The spin of six strongly repelling electrons on a seven-site cluster with 10 bonds

The seven sites have one orbital each, and the 10 bonds are 1–2–3–4–5–6, 1–5, 1–6, 2–7, 3–5 and 5–7. The Hamiltonian is H = −t Σ hᵢⱼ + U Σ nᵢ↑nᵢ↓, where hᵢⱼ = Σσ (c†ᵢσ cⱼσ + h.c.) hops along a bond. Here t = 1, so energies are in units of t.

This finite Hubbard model holds six electrons, and E(S) is its lowest energy with total spin S. Which spin does the ground state have at large U, and from which U on can that be proved?

Each U that suffices for the proof is rounded up, as are bounds marked ≤. Ratios come from the printed numbers.

The one-electron levels are −3.074856, −1, −0.765967, 0, 1, 1.380691 and 2.460132. The fully polarized state fills the lowest six, for an energy of −2.4601 at any U. There is one hole, and the product of the matrix elements −t is negative around the loop through sites 1, 5 and 6, so Nagaoka's sign condition fails. Let T be the hopping, P project on states with no doubly occupied site, and Q = 1 − P. At U = ∞ only PTP is left.

S | multiplets in P | in Q | lowest of T | lowest of PTP
0 | 35 | 455 | −9.6816 | −2.8590
1 | 63 | 525 | −8.9157 | −2.9884
2 | 35 | 105 | −6.9157 | −2.7887
3 | 7 | 0 | −2.4601 | −2.4601

The triplet wins at U = ∞, and since that state feels no repulsion, its energy E* ≈ −2.9884 is an upper bound at every U. For another spin, let γ be the height of PTP above E*, and κ the depth of T below E*, so that Q(H − E*)Q ≥ U − κ. With B = QTP, the Schur complement shows that this spin lies above E* once U > κ + ‖B(PTP − E*)⁻¹B†‖, and more crudely once U > κ + ‖B‖²/γ. For S = 0 the crude value is about 6.6932 + 22.73/0.1294. Keeping all of QHQ gives the exact U at which the spin passes E*. Each value is rounded up and verified (0.2 s in all), and covers every larger U. S = 3 has no states in Q, and stays above E*.

S | κ | γ | ‖B‖² | U that suffices: crude | with the resolvent | with all of QHQ
0 | 6.6932 | 0.1294 | 22.73 | 183 | 154 | 146
2 | 3.9273 | 0.1997 | 14.62 | 77.2 | 54.6 | 49.7

So the ground state is a triplet for every U ≥ 146. The crude test asks for 1.25 times that, and the resolvent for 1.05 times. The triplet's own energy is lower at finite U, and an upper bound found at one U holds for all smaller U. Using it in place of E* extends the proof a step at a time.

from U | E(1) ≤ | first other spin to reach it | proved down to U
146 | −3.0964 | 0 | 79.9
79.9 | −3.1867 | 0 | 58.1
58.1 | −3.2619 | 0 | 47.3
47.3 | −3.3249 | 0 | 40.9
40.9 | −3.3779 | 0 | 36.8
36.8 | −3.4216 | 0 | 33.9
33.9 | −3.4587 | 0 | 31.8
31.8 | −3.4899 | 0 | 30.2

Together these prove S = 1 for all U ≥ 30.2, where we stop. Uncertified values of E(S) − E*, for the spins that depend on U, are:

U | S = 0 | S = 1 | S = 2
5 | −2.875 | −2.640 | −1.624
10 | −1.650 | −1.526 | −0.810
20 | −0.815 | −0.794 | −0.307
50 | −0.251 | −0.318 | 0.001
100 | −0.060 | −0.158 | 0.102
200 | 0.035 | −0.079 | 0.151
500 | 0.092 | −0.031 | 0.180

Other electron numbers N < 7 go the same way.

N | E* | other S | κ | γ | ‖B‖² | U with the resolvent | with all of QHQ
2 | −5.0301 (S = 0) | 1 | −0.9552 | 0.9552 | 0.00 | 0 | 0
3 | −5.4334 (S = 1/2) | 3/2 | −0.5926 | 0.5926 | 0.00 | 0 | 0
4 | −5.2181 (S = 1) | 0 | 2.9316 | 0.2209 | 19.45 | 47.9 | 42.1
4 | the same | 2 | −0.3773 | 0.3773 | 0.00 | 0 | 0
5 | −4.3582 (S = 3/2) | 1/2 | 4.5575 | 0.0323 | 20.28 | 426 | 420
5 | the same | 5/2 | −0.5174 | 0.5174 | 0.00 | 0 | 0